How much frustration a ferromagnet on a partly bond-decorated prismatic pentagonal lattice survives, J = (−1, −1, −1, J₄)

Spins 1/2 sit on the infinite prismatic pentagonal lattice with an extra site on each bond of one kind. Its 2D cell has five sites (A, B1, B2, C1, C2), and B2(−1,0) is B2 shifted by (−1,0) cells. Each cell's seven bonds form four symmetry classes:
class 1, J₁ = −1: B1–B2, B1–B2(−1,0) (original bonds, making chains)
class 2, J₂ = −1: B1–C2(0,−1), B2–C1 (making dimers)
class 3, J₃ = −1: A–C1, A–C2 (making three-site paths)
class 4, J₄ > 0: A–A(1,0) (original bonds, making chains)
H = Σ J Sᵢ·Sⱼ counts each bond once, with ħ = 1. Bound J₄*, the largest J₄ at which the fully polarized state is a ground state.

Bounds are rounded outwards (lower ones down, upper ones up). Gaps and percentages come from the printed bounds.

Let p₁, p₂, p₃, p₄ average the singlet projector Π = 1/4 − S·S by class. A cell's energy exceeds the polarized state's by 2p₁ + 2p₂ + 2p₃ − J₄p₄. Three spins obey aΠ₁₂ + bΠ₂₃ ≥ Π₁₃/(1/a + 1/b) for a, b > 0, like conductances in series. The path A–C2–B1(0,1)–B2(0,1)–B1(1,1)–C2(1,0)–A(1,0) spans a class-4 bond. Sharing each ferromagnetic coupling among that path's symmetry copies gives 1 to each of its two class-1 bonds, 1 to each of its two class-2 bonds and 1 to each of its two class-3 bonds. So J₄* ≥ 1/(2 × 1 + 2 × 1 + 2 × 1) = 1/6.

To test a magnon, tilt the spins by small angles proportional to u = 5, 1, 1, 3, 3 on A, B1, B2, C1, C2, changing sign with each step along the first axis. A bond's Π is then proportional to (Δu)², and by class Σ(Δu)² is 4, 2 × 2² = 8, 2 × 2² = 8 and 100. So J₄* ≤ (4 + 8 + 8)/100 = 1/5 = 0.2.

Each of these optimized states lies below the polarized one for J₄ over its entry, by interval arithmetic.
state | J₄* ≤
one magnon, with Bloch phases (166°, 83°) per cell | 0.198
ten unentangled spins, repeated by (2,0) (1,−1), with p₄ = 0.09 | 0.214
one 16-site and one 4-site cluster, repeated by (2,0) (1,−2), with p₄ = 0.11 | 0.213
one 16-site and one 4-site cluster joined by five 4-site gates, repeated by (2,0) (1,−2), with p₄ = 0.14 | 0.213
A search for compact bound states of two, three or four magnons found none that beats one magnon.

Spread the coefficients of 2p₁ + 2p₂ + 2p₃ − J₄p₄ over a cluster to make an operator W, perhaps with added terms whose weights cancel over equivalent places. If W ≥ 0, then summing its symmetry copies shows that no state lies below the polarized one, so J₄* ≥ J₄. Here are four of 29 clusters tried with tuned weights, each the best trade-off of bound and simplicity in its size range:
I, B1 with two of its three neighbours and four further sites: B1, B2, B2(−1,0), C1, C1(−1,0), A, A(−1,0)
II, a 7-site ring with three of its seven neighbours: A, C1, B2, B1, B2(−1,0), C1(−1,0), A(−1,0), C2(0,−1), C2, C2(−1,0)
III, a class-4 bond with four of its six neighbours and six further sites: A, A(1,0), C1, C2, C1(1,0), C2(1,0), B2, B1(0,1), B2(1,0), B1(1,1), B1(1,0), B2(0,1)
IV, a class-4 bond with four of its six neighbours and eight further sites: A, A(1,0), C1, C2, C1(1,0), C2(1,0), B2, B1(0,1), B2(1,0), B1(1,1), B1(1,0), B2(0,1), C1(0,1), C2(1,−1)
The table has the best J₄ at which a search by Newton's method certified each, to 0.001, with the number of free weights in brackets.
cluster | sites | equal weights | tuned weights | added pair terms | added four-site terms | gap relative to 0.198 | seconds
I | 7 | 0.166 | none free | none free | none free | 16% | <0.1
II | 10 | 0.111 | 0.166 (2) | 0.195 (5) | 0.195 (15) | 1.5% | 0.9
III | 12 | 0.166 | none free | none free | not run | 16% | 0.3
IV | 14 | 0.142 | 0.166 (1) | 0.195 (2) | not run | 1.5% | 3

At J₄ = 0.16, number the sites of I from 1 to 7 and share out these weights evenly:
Π, class 1, total 2: 2 over 1–2, 1–3
Π, class 2, total 2: 2 over 2–4, 3–5
Π, class 3, total 2: 2 over 4–6, 5–7
Π, class 4, total −0.16: −0.16 over 6–7
Interval Cholesky factorization proves W ≥ 0.0042 outside the polarized multiplet, where it vanishes, so J₄* ≥ 0.16. The table's 0.166 comes from a separate certificate at that J₄, with equal weights.

The best lower bound is the table's entry for II with added pair terms, whose certificate isn't printed. So 0.195 ≤ J₄* ≤ 0.198. Cluster II closes 90% of the distance from 1/6 to 0.198.